Ternary alloy on the breathing kagome lattice: how to share the energy among clusters

The infinite breathing kagome lattice has sites (0,0), (2,0), (0,2), repeated with periods (5,0) and (0,5), with metric R² = x² + xy + y². Each site holds an atom X, Y or Z. An X or Y has the energy −μ, and a pair of them has V, labelled by its symmetry class and species. Z has no energy.

class | R² | example | pairs per site
1 | 4 | (0,0) to (2,0) | 1
2 | 9 | (−3,0) to (0,0) | 1

Bound the ground-state energy per site, E₀, for (V₁_XX, V₁_YY, V₁_XY, V₂_XX, V₂_YY, V₂_XY, μ_X, μ_Y) = (3, 1, 1, −1, 1, 1, 2, 2), (10, 9, 1, −4, −5, 1, 3, 3) and (−5, −3, 2, 1, 3, −3, 2, 3).

With θ and P the fractions of sites and of ordered pairs that hold those species, the energy per site is E = V₁_XX P₁_XX + V₁_YY P₁_YY + 2V₁_XY P₁_XY + V₂_XX P₂_XX + V₂_YY P₂_YY + 2V₂_XY P₂_XY − μ_X θ_X − μ_Y θ_Y. If a cluster's energy ε averages to E over its symmetry images, then E₀ ≥ min ε. Equal shares divide each coefficient by the number of such terms in the cluster. Optimized shares, from a linear program, move weight between terms that are congruent under the lattice's symmetries. Consistent marginals also allow differences of congruent products that are not in H, which average to zero too. Every bound is checked exactly on all states. The clusters need not be nested, and a site's letter also stands for its value.

sites | cluster | terms in θ_X, θ_Y, P₁_XX, P₁_YY, P₁_XY, P₂_XX, P₂_YY, P₂_XY | states up to symmetry
4 | a (−3,0), b (0,0), c (−5,2), d (0,2) | 4, 4, 2, 2, 4, 1, 1, 2 | 45
6 | a (2,0), b (5,0), c (0,2), d (5,2), e (0,5), f (2,5) | 6, 6, 3, 3, 6, 3, 3, 6 | 138
7 | a (0,−3), b (5,−3), c (−3,0), d (0,0), e (2,0), f (5,0), g (0,2) | 7, 7, 3, 3, 6, 6, 6, 12 | 1134

For (3, 1, 1, −1, 1, 1, 2, 2), take species Y where x − y ≡ 2, 3, 8 mod 15; species X for 7, 10, 13; otherwise species Z (9-site cell). Its moments (θ_X, θ_Y, P₁_XX, P₁_YY, P₁_XY, P₂_XX, P₂_YY, P₂_XY) are (1/3, 1/3, 0, 0, 1/6, 1/3, 1/9, 0), so E₀ ≤ −11/9. The table gives a lowest state of each cluster under equal shares, and its lower bounds. Gaps, in brackets, are relative to the ordering energy (a uniformly random configuration’s energy minus this one’s), −4/9 + 11/9 = 7/9. Consistent marginals gain nothing over optimized shares on these clusters. An entry “same” repeats the bound to its left.

sites | lowest state | equal | optimized
4 | XXZZ | −2 (100%) | −3/2 (36%)
6 | ZZXXZX | −4/3 (14%) | same
7 | XXXZXXZ | −44/21 (112%) | −11/9

So E₀ = −11/9. On 4 sites equal shares pick XXZZ, which, averaged over the cluster's symmetries, gives ⟨aˣ⟩ = 1 but ⟨cˣ⟩ = 0 (aˣ is 1 if a holds X, and otherwise 0), although these are congruent.

For (10, 9, 1, −4, −5, 1, 3, 3), take species Y where x − y ≡ 0 mod 3; species X for 2; otherwise species Z (9-site cell). Its moments are (1/3, 1/3, 0, 0, 1/6, 1/3, 1/3, 0), so E₀ ≤ −14/3. Gaps, in brackets, are relative to the ordering energy, −4/9 + 14/3 = 38/9. Consistent marginals gain nothing over optimized shares on these clusters.

sites | lowest state | equal | optimized
4 | YYXX | −7 (55%) | −13/2 (43%)
6 | ZXXYXY | −29/6 (3.9%) | same
7 | XYXXYYZ | −283/42 (49%) | −14/3

So E₀ = −14/3. On 4 sites equal shares pick YYXX, which gives ⟨aʸ⟩ = 1 but ⟨cʸ⟩ = 0.

For (−5, −3, 2, 1, 3, −3, 2, 3), take species Y where x − y ≡ 0, 2, 13 mod 15; otherwise species X (9-site cell). Its moments are (2/3, 1/3, 2/3, 1/3, 0, 1/3, 0, 1/3), so E₀ ≤ −25/3. Gaps, in brackets, are relative to the ordering energy, −7/3 + 25/3 = 6. Consistent marginals gain nothing over optimized shares on these clusters.

sites | lowest state | equal | optimized
4 | XYXY | −19/2 (19%) | same
6 | XXXXYY | −25/3 | same
7 | XXYXXYX | −188/21 (10%) | −25/3

So E₀ = −25/3. On 7 sites equal shares pick XXYXXYX, which gives ⟨aˣdʸ⟩ = 0 but ⟨cʸdˣ⟩ = 1.

The linear programs for the two largest clusters took 0.05 s on 6 sites and 0.4 s on 7 sites.